Making a bootstrap see the offset charge of two capacitively coupled Josephson junctions

Superconducting islands 1 and 2 and the ground, 0, are joined by the junctions 1–2 and 2–0. A junction of the default area, 1, has capacitance C and Josephson energy 0.5, in units of e²/2C. A further capacitance C joins each of 1–0 and 2–0. H = 4(n − g)ᵀc⁻¹(n − g) + V, where c is the capacitance matrix in units of C, nⱼ = −i ∂/∂φⱼ counts Cooper pairs, with no cut-off, the offset charges are g = (0.5, 0.5), and
  V = −0.5 cos φ₂ − 0.5 cos(φ₁ − φ₂).
Bound the ground energy E₀.

Bounds, including those on the charging energy, ε and the shift, are rounded outwards (lower ones down, upper ones up). Gaps and percentages come from the printed numbers.

Here c = [2, −1; −1, 3], so the charging energy at g = 0 is 2.4n₁² + 1.6n₁n₂ + 1.6n₂². With the offsets it is 2.4n₁² + 1.6n₁n₂ + 1.6n₂² − 3.2n₁ − 2.4n₂ + 1.4. With uⱼ = exp(iφⱼ), n − g has the same commutators as n, so squares alone can't prove more than the ground energy at g = 0. But charges are integers, which makes each of these products P nonnegative:
  n₁(n₁ − 1), n₂(n₂ − 1), (n₁ + n₂ − 1)(n₁ + n₂ − 2), (n₁ − n₂)(n₁ − n₂ − 1)

Subtracting
  1.5n₁(n₁ − 1) + 0.3n₂(n₂ − 1)
leaves the charging energy 0.9n₁² + 1.6n₁n₂ + 1.3n₂² − 1.7n₁ − 2.1n₂ + 1.4, which is at least 0.45 for all real n. Its offset can only raise the energy, so E₀ ≥ 0.45 + min ε, where ε is the local energy of any exp F under 0.9n₁² + 1.6n₁n₂ + 1.3n₂² + V. Take
  F = 0.26 cos φ₂ + 0.43 cos(φ₁ − φ₂)
  ∂₁F = −0.43 sin(φ₁ − φ₂)
  ∂₂F = −0.26 sin φ₂ + 0.43 sin(φ₁ − φ₂)
  ε = −0.09941 − 0.0559 cos φ₁ − 0.162 cos φ₂ − 0.242 cos(φ₁ − φ₂) + 0.04394 cos 2φ₂ + 0.0559 cos(φ₁ − 2φ₂) + 0.05547 cos(2φ₁ − 2φ₂)
A sum of squares proves ε ≥ −0.45, so E₀ ≥ 0. With more harmonics,
  F = 0.09 cos φ₁ + 0.31 cos φ₂ + 0.61 cos(φ₁ − φ₂) − 0.01 cos 2φ₂ − 0.01 cos(φ₁ − 2φ₂) − 0.03 cos(2φ₁ − 2φ₂)
  ε = −0.179225 − 0.01457 cos φ₁ − 0.08772 cos φ₂ + 0.003045 cos 2φ₁ + 0.02842 cos(φ₁ + φ₂) − 0.12878 cos(φ₁ − φ₂) + 0.009835 cos 2φ₂ + 0.01479 cos(2φ₁ − φ₂) − 0.00144 cos(φ₁ + 2φ₂) + 0.06753 cos(φ₁ − 2φ₂) − 0.00806 cos 3φ₂ + 0.04026 cos(2φ₁ − 2φ₂) − 0.01168 cos(φ₁ − 3φ₂) + 0.00026 cos 4φ₂ − 0.00054 cos(3φ₁ − 2φ₂) − 0.01601 cos(2φ₁ − 3φ₂) + 0.00036 cos(φ₁ − 4φ₂) − 0.02196 cos(3φ₁ − 3φ₂) + 0.000745 cos(2φ₁ − 4φ₂) + 0.00066 cos(3φ₁ − 4φ₂) + 0.00108 cos(4φ₁ − 4φ₂)
Now ε ≥ −0.33, so E₀ ≥ 0.12. On the charge states (0, 0), (0, 1), (0, 2), (1, 0), (1, 1),
  H = [1.4, −0.25, 0, 0, 0; −0.25, 0.6, −0.25, −0.25, 0; 0, −0.25, 3, 0, −0.25; 0, −0.25, 0, 0.6, −0.25; 0, 0, −0.25, −0.25, 1.4],
and the vector (0.22, 1, 0.11, 0.96, 0.24) gives E₀ ≤ 0.277.

Level L imposes ⟨O†O⟩ ≥ 0 on products of up to L of V's exponentials, or up to L − 1 and one charge, and ⟨O†PO⟩ ≥ 0 on products of up to L − 1. The duals are checked exactly. The gap is the distance to the best upper bound, relative to the shift E₀(g) − E₀(0) ≈ 0.374.

L | free moments | lower bound without P | with P | gap | seconds
1 | 15 | −0.23 | 0.07 | 0.47 | 0.03
2 | 67 | −0.1288 | 0.2405 | 0.018 | 0.1
3 | 167 | −0.12688 | 0.24674 | 9.3×10⁻⁴ | 2
4 | 315 | −0.126849 | 0.247047 | 1.1×10⁻⁴ | 23

A trial state with all |nⱼ| ≤ 15 gives E₀ ≤ 0.247087. At g = 0, the last bound without P and a similar trial state put E₀(0) in [−0.126849, −0.126848], so the shift lies in [0.373895, 0.373936]. At level 2 the heaviest term with P is about 1.3 O†PO, with P = n₁(n₁ − 1) and O ≈ 1 − 0.1u₁u₂⁻¹ − 0.1u₁⁻¹u₂, rounded to tenths and without any smaller terms.

kept at level 2 (selected cases) | lower bound | part of the full gain
no P | −0.1288 | 0%
only ⟨P⟩ ≥ 0 | 0.1767 | 82.7%
only single islands' P | 0.2405 | 100%
only P = n₁(n₁ − 1) | 0.2077 | 91.1%
only P = n₂(n₂ − 1) | 0.0301 | 43.0%
only P = (n₁ + n₂ − 1)(n₁ + n₂ − 2) | −0.1288 | 0%
everything | 0.2405 | 100%

The last optimum without P has ⟨n⟩ = g, and its least ⟨P⟩ is ⟨n₁(n₁ − 1)⟩ = −0.23, which no integer charge allows.

As the first offset varies, with the products P shifted to follow it:

g₁ | E₀, from level 2 and a trial state
0 | [0.0731, 0.0758]
0.1 | [0.0804, 0.0836]
0.2 | [0.1052, 0.1096]
0.3 | [0.1504, 0.1564]
0.4 | [0.2086, 0.2150]